A Coulomb centre in an anisotropic trap

(a) A particle in three dimensions has H = p₁² + p₂² + (4/9)p₃² − 1/r + x²/16 + y²/16 + z²/16, with ħ = 1 and momenta p₁, p₂, p₃ along x, y, z. Enclose its lowest energy E₀.
(b) As in (a), with H = p₁² + p₂² + (4/9)p₃² − 1/r + x²/16 + y²/4 + z²/16.
(c) As in (a), with H = p₁² + p₂² + (4/9)p₃² − 1/r + x²/16 + 4y² + z²/16.

Bounds are rounded outwards (lower ones down, upper ones up). Gaps and percentages come from the rounded numbers as printed.

(a) Split the coefficient of pᵢ² as sᵢ² + tᵢ². Expanding Σ‖(sᵢ∂ᵢ + κxᵢ/r)ψ‖² ≥ 0 gives Σsᵢ²pᵢ² ≥ (κ/r)Σsᵢ(1 − xᵢ²/r²) − κ², and the last sum is at least that of the two smallest sᵢ, so κ can be set to cancel the Coulomb term. The rest of each kinetic term goes to the trap, as t²p² + w²x² ≥ tw.

All of the kinetic energy: s = (1, 1, 2/3) needs κ = 1/(2/3 + 1) = 3/5, so E₀ ≥ −9/25 = −0.36.

One share for all axes: s = (4/5, 4/5, 8/15) leaves t = (3/5, 3/5, 2/5), and needs κ = 1/(8/15 + 4/5) = 3/4, so E₀ ≥ −9/16 + 3/20 + 3/20 + 1/10 = −13/80 > −0.163.

A share for each axis: s = (4/5, 4/5, 8/13) leaves t = (3/5, 3/5, 10/39), and needs κ = 1/(8/13 + 4/5) = 65/92, so E₀ ≥ −4225/8464 + 3/20 + 3/20 + 5/78 > −0.136.

A radial state sees the averages over the axes, (22/27)(−∇² + V) with V = 27r²/352 − 27/(22r); call the bracket's lowest level ε. Take ψ = (1 + 4r/3)φ with φ = e^(−4r/3), so that ψ′/φ = −16r/9. Averaging over the normalized φ², ⟨rⁿ⁺¹⟩/⟨rⁿ⟩ = 3(n + 3)/8, so ⟨1/r⟩ = 4/3, ⟨r⟩ = 9/8, ⟨r²⟩ = 27/16, ⟨r³⟩ = 405/128 and ⟨r⁴⟩ = 3645/512. Then
  norm = ⟨16r²/9 + 8r/3 + 1⟩ = 3 + 3 + 1 = 7
  kinetic = ⟨256r²/81⟩ = 16/3
  potential = ⟨3r⁴/22 + 9r³/44 + 27r²/352 − 24r/11 − 36/11 − 27/(22r)⟩ = 10935/11264 + 3645/5632 + 729/5632 − 27/11 − 36/11 − 18/11 = −5751/1024
and ε ≤ (16/3 − 5751/1024)/7 = −869/21504 < −0.040. Hence, from the unrounded value, E₀ ≤ (22/27)ε ≤ −9559/290304 < −0.032.

So −0.136 ≤ E₀ ≤ −0.032, a gap of 16% of the kinetic energy (0.636). Numerically (uncertified) E₀ ≈ −0.0638. On the same scale the lower bounds −0.360, −0.163 and −0.136 miss it by 47%, 16% and 11%, and the upper by 5.0%.

(b) All of the kinetic energy: s = (1, 1, 2/3) needs κ = 1/(2/3 + 1) = 3/5, so E₀ ≥ −9/25 = −0.36.

One share for all axes: s = (4/5, 4/5, 8/15) leaves t = (3/5, 3/5, 2/5), and needs κ = 1/(8/15 + 4/5) = 3/4, so E₀ ≥ −9/16 + 3/20 + 3/10 + 1/10 = −1/80 > −0.013.

A share for each axis: s = (4/5, 4/5, 8/13) leaves t = (3/5, 3/5, 10/39), and needs κ = 1/(8/13 + 4/5) = 65/92, so E₀ ≥ −4225/8464 + 3/20 + 3/10 + 5/78 > 0.014.

A radial state sees the averages over the axes, (22/27)(−∇² + V) with V = 27r²/176 − 27/(22r); call the bracket's lowest level ε. Take ψ = (1 + 3r/2)φ with φ = e^(−3r/2), so that ψ′/φ = −9r/4. Averaging over the normalized φ², ⟨rⁿ⁺¹⟩/⟨rⁿ⟩ = (n + 3)/3, so ⟨1/r⟩ = 3/2, ⟨r⟩ = 1, ⟨r²⟩ = 4/3, ⟨r³⟩ = 20/9 and ⟨r⁴⟩ = 40/9. Then
  norm = ⟨9r²/4 + 3r + 1⟩ = 3 + 3 + 1 = 7
  kinetic = ⟨81r²/16⟩ = 27/4
  potential = ⟨243r⁴/704 + 81r³/176 + 27r²/176 − 243r/88 − 81/22 − 27/(22r)⟩ = 135/88 + 45/44 + 9/44 − 243/88 − 81/22 − 81/44 = −243/44
and ε ≤ (27/4 − 243/44)/7 = 27/154 < 0.176. Hence, from the unrounded value, E₀ ≤ (22/27)ε ≤ 1/7 < 0.143.

So 0.014 ≤ E₀ ≤ 0.143, a gap of 16% of the kinetic energy (0.784). Numerically (uncertified) E₀ ≈ 0.1065. On the same scale the lower bounds −0.360, −0.013 and 0.014 miss it by 60%, 15% and 12%, and the upper by 4.7%.

(c) All of the kinetic energy: s = (1, 1, 2/3) needs κ = 1/(2/3 + 1) = 3/5, so E₀ ≥ −9/25 = −0.36.

One share for all axes: s = (3/5, 3/5, 2/5) leaves t = (4/5, 4/5, 8/15), and needs κ = 1/(2/5 + 3/5) = 1, so E₀ ≥ −1 + 1/5 + 8/5 + 2/15 = 14/15 > 0.93.

A share for each axis: s = (3/5, 3/5, 8/13) leaves t = (4/5, 4/5, 10/39), and needs κ = 1/(3/5 + 3/5) = 5/6, so E₀ ≥ −25/36 + 1/5 + 8/5 + 5/78 = 2737/2340 > 1.16.

A radial state sees the averages over the axes, (22/27)(−∇² + V) with V = 27r²/16 − 27/(22r); call the bracket's lowest level ε. The state ψ = e^(−a²r²/2) has ⟨rⁿ⁺²⟩/⟨rⁿ⟩ = (n + 3)/(2a²) and ⟨r⟩ = 2/(√π·a), and kinetic energy 3a²/2. So ⟨−∇² + V⟩ = 3a²/2 + 81/(32a²) − 27a/(11√π), which has a minimum near a = 1.28, and a = 4/3 gives ε ≤ 8/3 + 729/512 − 36/(11√π) < 2.25. Hence, from the unrounded value, E₀ ≤ (22/27)ε ≤ 69113/20736 − 8/(3√π) < 1.83.

So 1.16 ≤ E₀ ≤ 1.83, a gap of 41% of the kinetic energy (1.63). Numerically (uncertified) E₀ ≈ 1.412. On the same scale the lower bounds −0.36, 0.93 and 1.16 miss it by 109%, 30% and 15%, and the upper by 26%.